When does a Dirac level dive? Critical couplings of the softened Coulomb field (1 − e^(−50r))/r

In the continuum in three dimensions (ħ = c = 1, unit mass), the radial Dirac equations are G′ + κG/r = (1 + E − V)F and F′ − κF/r = (1 − E + V)G. Here V = −ζf, with f = (1 − e^(−50r))/r. For κ = −1, 1 and −2, bound the ζ at which the lowest level reaches the lower continuum, E = −1. Errors are relative to that ζ.

Bounds are rounded outwards (lower ones down, upper ones up). Errors come from the printed numbers.

At E = −1, eliminating F leaves the form ∫[(G′ + κG/r)²/(ζf) + (2 − ζf)G²] dr, which is positive until the level dives. Completing the square with any y(r) gives ζ ≥ inf L, where L = (2 + y′ − 2κy/r)/((1 + y²)f). Setting the form to zero for a trial G, with averages in G², gives ζ ≤ (1 + √(1 + PK))/P, with P = ⟨f⟩ and K = ⟨(G′/G + κ/r)²/f⟩. From a simple start, and with coefficients from convex optimization, each step adds the term that does best and can be rounded and proved in interval arithmetic, with near ties going to the shorter formula. A few of the others, picked by rank, are compared with it, using unrounded and uncertified optima. The tables give L at a few radii, the lower bound's error, and the time to round and prove it. Errors are measured from the middle of a validated node count's interval.

Take κ = −1.
1. With y = 0.9, L = (2 + 1.8/r)/(1.81f) ≥ 1.1, tightest at r ≈ 0.078.
2. Adding 1/(0.1 + r) removes 91% of the error. That gain would be 93% as large with ln(1 + 100r) and 52% with r/(0.04 + r²). With y = 1.64 − 0.154/(0.1 + r), y′ + 2y/r = 3.28/r − 3.08(1 + 5r)/(r(1 + 10r)²) and L ≥ 1.317, tightest at r ≈ 0.25.
3. Adding e^(−10r) removes 78% of the error. That gain would be 56% as large with r e^(−5r) and 6.5% with ln(1 + 20r). With y = 1.93 − 0.268/(0.1 + r) + 0.765e^(−10r), y′ + 2y/r = 3.86/r − 5.36(1 + 5r)/(r(1 + 10r)²) + 1.53(1/r − 5)e^(−10r) and L ≥ 1.334, tightest at r ≈ 0.088.
A node count gives 1.33875 < ζ < 1.33876.
step | L(0.01) | L(0.045) | L(0.11) | L(0.29) | L(0.9) | error | time
1 | 2.56 | 1.17 | 1.12 | 1.31 | 1.99 | 18% | 7 ms
2 | 1.507 | 1.320 | 1.332 | 1.319 | 1.531 | 1.6% | 40 ms
3 | 1.3363 | 1.3362 | 1.3342 | 1.3349 | 1.4258 | 0.36% | 0.1 s
G = r e^(−10r) has P = 450/49 ≈ 9.18367 and K = ⟨10²/f⟩ ≈ 15.1165, so ζ ≤ 1.397 (4.4%). G = r^(3/2) e^(−10r^(1/3)) has P ≈ 7.21716 and K = ⟨(0.5/r − 10/(3r^(2/3)))²/f⟩ ≈ 10.3517, so ζ ≤ 1.3442 (0.41%).

Take κ = 1.
1. With y = −0.9, L = (2 + 1.8/r)/(1.81f) ≥ 1.1, tightest at r ≈ 0.078.
2. Adding 1/√r removes 87% of the error. That gain would be 93% as large with 1/(0.02 + r). With y = 0.3 − 0.352/√r, y′ − 2y/r = −0.6/r + 0.88/r^(3/2) and L ≥ 1.426, tightest at r ≈ 0.051 and 0.23.
3. Adding r e^(−5r) removes 63% of the error. That gain would be 96% as large with r/(0.04 + r²). With y = 0.7 − 0.417/√r − 2.7r e^(−5r), y′ − 2y/r = −1.4/r + 1.0425/r^(3/2) + 2.7(1 + 5r)e^(−5r) and L ≥ 1.456, tightest at r ≈ 0.048 and 0.17.
A node count gives 1.47372 < ζ < 1.47373.
step | L(0.01) | L(0.038) | L(0.089) | L(0.22) | L(0.7) | error | time
1 | 2.56 | 1.22 | 1.11 | 1.24 | 1.77 | 25% | 10 ms
2 | 1.838 | 1.436 | 1.442 | 1.427 | 1.825 | 3.2% | 60 ms
3 | 1.744 | 1.460 | 1.463 | 1.460 | 1.472 | 1.2% | 0.1 s
G = r² e^(−15r) has P = 60225/8192 ≈ 7.35168 and K = ⟨(3/r − 15)²/f⟩ ≈ 15.9867, so ζ ≤ 1.62 (9.9%). G = r^(5/2) e^(−14r^(1/3)) has P ≈ 5.22971 and K = ⟨(3.5/r − 14/(3r^(2/3)))²/f⟩ ≈ 8.53796, so ζ ≤ 1.4832 (0.64%).

Take κ = −2.
1. With y = 1, L = (2 + 4/r)/(2f) ≥ 2.11, tightest at r ≈ 0.093.
2. Adding r/(0.1 + r) removes 91% of the error. That gain would be 99% as large with ln(1 + 100r). With y = 0.17 + 1.42r/(0.1 + r), y′ + 4y/r = 0.68/r + 71(1 + 8r)/(1 + 10r)² and L ≥ 2.299, tightest at r ≈ 0.060 and 0.29.
3. Adding r e^(−20r) removes 67% of the error. That gain would be 78% as large with r/√(0.04 + r²). With y = 0.014 + 1.619r/(0.1 + r) + 3.7r e^(−20r), y′ + 4y/r = 0.056/r + 80.95(1 + 8r)/(1 + 10r)² + (18.5 − 74r)e^(−20r) and L ≥ 2.3112, tightest at r ≈ 0.080 and 0.28.
A node count gives 2.31709 < ζ < 2.31710.
step | L(0.02) | L(0.061) | L(0.13) | L(0.28) | L(0.7) | error | time
1 | 3.20 | 2.16 | 2.13 | 2.28 | 2.70 | 8.9% | 10 ms
2 | 2.530 | 2.299 | 2.316 | 2.299 | 2.406 | 0.78% | 50 ms
3 | 2.3183 | 2.3128 | 2.3133 | 2.3112 | 2.3959 | 0.25% | 0.1 s
G = r² e^(−18r) has P = 29824425/3418801 ≈ 8.72365 and K = ⟨18²/f⟩ ≈ 45.2608, so ζ ≤ 2.396 (3.4%). G = r³ e^(−19r^(1/3)) has P ≈ 7.65162 and K = ⟨(1/r − 19/(3r^(2/3)))²/f⟩ ≈ 36.6466, so ζ ≤ 2.3231 (0.26%).

The local and trial bounds alone prove that κ = −1 dives before κ = 1, and prove that κ = 1 dives before κ = −2. With ζ = Z/137, they put the critical charge for κ = −1 between 182.7 and 184.2.